Gap of an XYZ ferromagnet at its factorizing field on the triangular lattice with a site on every edge

Spins ½ sit on the triangular lattice with a site on every edge (each corner site has 6 neighbours; each edge site has 2 neighbours). H sums a term h over the bonds: P + Q, where P projects on |↑↑⟩ − 3|↓↓⟩ and Q on the singlet. Bound the least nonzero level Δ in the limit of large tori.

All bounds are rounded outwards (lower ones down, upper ones up). The percentage width comes from the printed bounds.

In Pauli matrices, h = 1/2 − (2/5)XX′ − (1/10)YY′ − (1/5)(Z + Z′). The two uniform products of |↑⟩ ± (√3/3)|↓⟩ have zero energy, and overlap by 1/2 per site. This H also governs the second moments of a random circuit of Haar gates on sites of dimension 2.

Upper bounds. Call one ground state's spin 0 and the orthogonal spin 1. Then h gives 01 the energy 4/5 and 11 the energy 2/5, with amplitude −1/5 for 01 ↔ 10 and −√3/5 for 01 ↔ 11. Waves of a few flips become orthogonal to both ground states on large tori. One flip spread evenly over all sites costs 3 × 3/5 = 9/5. The normalized uniform waves of one flip on corner sites, one flip on edge sites and two on bonds have the matrix [[24/5,−2√3/5,−3√2/5], [−2√3/5,8/5,−√6/5], [−3√2/5,−√6/5,26/5]], whose lowest level gives Δ ≤ 1.35. The best one-flip Bloch wave found gives Δ ≤ 1.46. Bloch waves of all configurations within 1, 2 moves of one flip (10, 46 per cell, 0.03 s) give 1.35, 1.32, and 94.3% of the best one's weight is on single flips. Allowing up to 5 moves gains nothing in the first 3 digits.

Lower bounds come from H² ≥ γH. In H², products of disjoint bonds are ≥ 0, and adjacent ones obey {h,h′} ≥ −c(h + h′), with c set by the worse parity sector of three spins:
on ↑↑↑, ↓↓↑, ↓↑↓, ↑↓↓: h + h′ = [[2,−3,0,−3], [−3,14,−5,0], [0,−5,10,−5], [−3,0,−5,14]]/10, {h,h′} = [[1,−9,15,−9], [−9,45,−35,17], [15,−35,25,−35], [−9,17,−35,45]]/50, c = 2/5
Also h² = h. So each bond is left with γ = 1 − 6 × 2/5 ≈ −1.4, which proves nothing.

Knabe's argument squares the star of bonds at each site, which counts each adjacent pair once and each h² twice. The star of 6 at corner sites has gap ≥ 0.603 and the star of 2 at edge sites has gap 3/5. Then each bond is left with γ = 0.603 + 3/5 − 1, and Δ ≥ 0.203.
The hexagons of bonds have gap (10 − 4√3)/5 ≥ 0.614. Square each instead, with weight 1/2 so that no product is overcounted, correct the count of h², and pay c for the adjacent pairs left over. Then each bond is left with γ = 1 × 0.614 − 4 × 2/5 ≈ −0.99, which proves nothing.

A semidefinite program instead splits H² − γH, sharing out its nearby products and each P and Q among clusters so that every cluster's operator is ≥ 0:
clusters added | shapes so far | unknown weights | Δ ≥ | seconds
three connected sites | 2 | 4 | fails (≈ −1.4) | 0.01
a site with its neighbours and all their mutual bonds | 3 | 7 | 0.211 | 0.1
loops of 6 sites | 4 | 13 | 0.451 | 0.2
all connected sets of 4 | 7 | 34 | 0.455 | 0.2
all connected sets of 5 | 19 | 147 | 0.496 | 0.5
Without the products of disjoint bonds, the last row would give 0.228.

So 0.496 ≤ Δ ≤ 1.32, a width of 62% of the upper bound.